Eight spin-½ electrons on Haldane's sphere at 2l = 12 with Coulomb repulsion, total spin 0

N = 8 spin-½ electrons share the 13 orbitals of one Landau level on a sphere, a finite shell with l = 6. That is the value 2l = 2 N − 4 of the Haldane–Rezayi ν = 1/2 state. With n_m the number of pairs of angular momentum 2l − m (spin triplets for odd m, singlets otherwise), and Haldane's pseudopotentials V_m as coefficients,
H = 0.9542 n₀ + 0.4868 n₁ + 0.3729 n₂ + 0.3176 n₃ + 0.2844 n₄ + 0.2622 n₅ + 0.2465 n₆ + 0.2351 n₇ + 0.2267 n₈ + 0.2206 n₉ + 0.2163 n₁₀ + 0.2136 n₁₁ + 0.2123 n₁₂.
These are the rounded values for 1/r (in units of e²/εℓ) in the n = 0 Landau level, with r the chord in magnetic lengths ℓ and radius √6. There is no neutralizing background. Bound the lowest energy E with total spin S = 0.

Bounds are rounded outwards (lower ones down, upper ones up), and the certificate's constant down. Gaps come from the printed numbers.

The 13 numbers n_m ≥ 0 sum to 28, of which S(S + 1)/2 + 3N(N − 2)/8 = 18 are triplets. Spread evenly over the pair states they give 10.717, the mean energy of all 143,143 states with S = S_z = 0. The best S = 0 vector in 21,773 occupation states (6 s) gives E ≤ 8.776. Gaps to the upper bound are given as shares of the 1.941 gained below that mean.

Minimizing ⟨H⟩ over mean n_m, under conditions that every state obeys, bounds E from below. The rank-k density multipole has the square G_k = 8 + 2 Σ R_k(m) n_m ≥ 0, where the 6j symbol in R_k(m) = 13(−1)^m{6 6 12−m; 6 6 k} makes it a polynomial in x = (12 − m)(13 − m)/84 − 1: R₁ = x, R₂ = (84 x² + x − 28)/55. The spin density gives G′_k = 24 + 2 (Σ_triplet − 3 Σ_singlet) R_k n_m ≥ 0.
With G₁ alone, the minimum 8.032 has n₃ = 144/17, n₄ = 10 and n₅ = 162/17, where R₁ ≈ 0.071, −0.143, −0.333 and G₁ = 0.
With G₁ and G₂ alone, the minimum 8.411 has n₂ = 66/19, n₃ = 18, n₄ = 11/57 and n₁₂ = 19/3, where R₂ ≈ −0.357, −0.500, −0.481, 1.000 and G₁ = G₂ = 0.
With G₁, …, G₃ alone, the minimum 8.552 has n₁ ≈ 0.336, n₂ = 10, n₃ ≈ 6.78, n₇ ≈ 7.27 and n₉ ≈ 3.61, where R₃ ≈ −0.393, −0.429, −0.143, 0.325, −0.269 and G₁ = G₂ = G₃ = 0.
Each row gives the bound, and the multipole that its minimum violates most (relative to its constant term), both from unrounded n_m.
conditions | E ≥ | gap | worst multipole | time
G_k, k ≤ 1 | 8.032 | 38% | G₂ = −17 | <1 ms
G_k, k ≤ 2 | 8.411 | 19% | G₇ = −17 | 1 ms
G_k, k ≤ 3 | 8.552 | 12% | G′₁ = −8.8 | 2 ms
G_k, k ≤ 4 | 8.552 | 12% | G′₁ = −8.8 | 2 ms
G_k, k ≤ 5 | 8.552 | 12% | G′₁ = −8.8 | 2 ms
G_k, k ≤ 6 | 8.552 | 12% | G′₁ = −8.8 | 3 ms
G_k, k ≤ 8 | 8.552 | 12% | G′₁ = −8.8 | 3 ms
G_k, k ≤ 10 | 8.552 | 12% | G′₁ = −8.8 | 4 ms
G_k, k ≤ 12 | 8.552 | 12% | G′₁ = −8.8 | 7 ms
all G_k, G′_k | 8.560 | 11% | all ≥ 0 | 10 ms
Onsager's choice, subtracting the potential's own multipole expansion, gives 7.794 (gap 51%).

A rounded certificate for the full linear program subtracts
0.1184 G₁ + 0.0585 G₂ + 0.0163 G₃ + 0.0005 G′₁ + 0.0009 G′₆ + 0.0055 (triplets − 18)
from H, leaving the constant −1.48020 and pair energies ≥ 0.35849. So E ≥ 28·0.35849 − 1.48020 ≥ 8.557. The best trial state's excess of 0.219 over that sits, by unrounded values, in G₂ (43%), G₃ (23%), n₅ (9%), n₄ (7%), G′₁ (6%) and G′₆ (5%), with the other 7% in smaller terms. The unrounded certificate, which isn't printed, proves the stronger 8.560.

For cubic O, O†O + OO† has no three-body part, so it constrains the n_m too. Its positivity for O = a†a†a† (T1: 30 blocks up to 4×4, 50 ms) leaves the bound as it is. Adding O = a†a†a (T2: 36 blocks up to 13×13, 0.1 s) gives 8.669 (gap 5.5%). In all, 8.669 ≤ E ≤ 8.776, with the lower bound from the run with T2, whose own certificate isn't printed.

The mean n_m for m ≤ 9 at each optimum, and the structure factor from all the unrounded n_m (uncertified):
m | x | spread evenly | linear program | + T1, T2 | best trial
0 | 0.86 | 2.75 | 0 | 0.00 | 0.02
1 | 0.57 | 5.31 | 0.64 | 2.68 | 3.91
2 | 0.31 | 2.31 | 8.98 | 6.00 | 4.98
3 | 0.07 | 4.38 | 7.72 | 5.73 | 4.26
4 | −0.14 | 1.87 | 0 | 1.97 | 2.11
5 | −0.33 | 3.46 | 0 | 2.85 | 4.28
6 | −0.50 | 1.43 | 0 | 0.81 | 0.69
7 | −0.64 | 2.54 | 6.30 | 3.42 | 3.33
8 | −0.76 | 0.99 | 1.02 | 0.77 | 0.88
9 | −0.86 | 1.62 | 3.33 | 2.52 | 1.71
G_k/8 for k = 1, …, 12, linear program: 0, 0, 0, 0.69, 2.91, 1.39, 0.58, 0.90, 1.02, 0.76, 0.21, 0.58.
+ T1, T2: 0.00, 0.06, 0.24, 1.01, 1.56, 1.11, 0.95, 0.89, 0.88, 0.80, 0.62, 0.62.
Best trial: 0.00, 0.20, 0.38, 0.85, 1.04, 1.09, 1.06, 0.97, 0.81, 0.65, 0.58, 0.92.

The same conditions, spin by spin:
S | E ≥ | E ≤
0 | 8.669 | 8.776
1 | 8.673 | 8.764
2 | 8.682 | 8.777
3 | 8.698 | 8.789
4 | 8.744 | 8.791
No spin is excluded for the ground state. A Zeeman term −B S_z forces S = 4 when B > 0.093.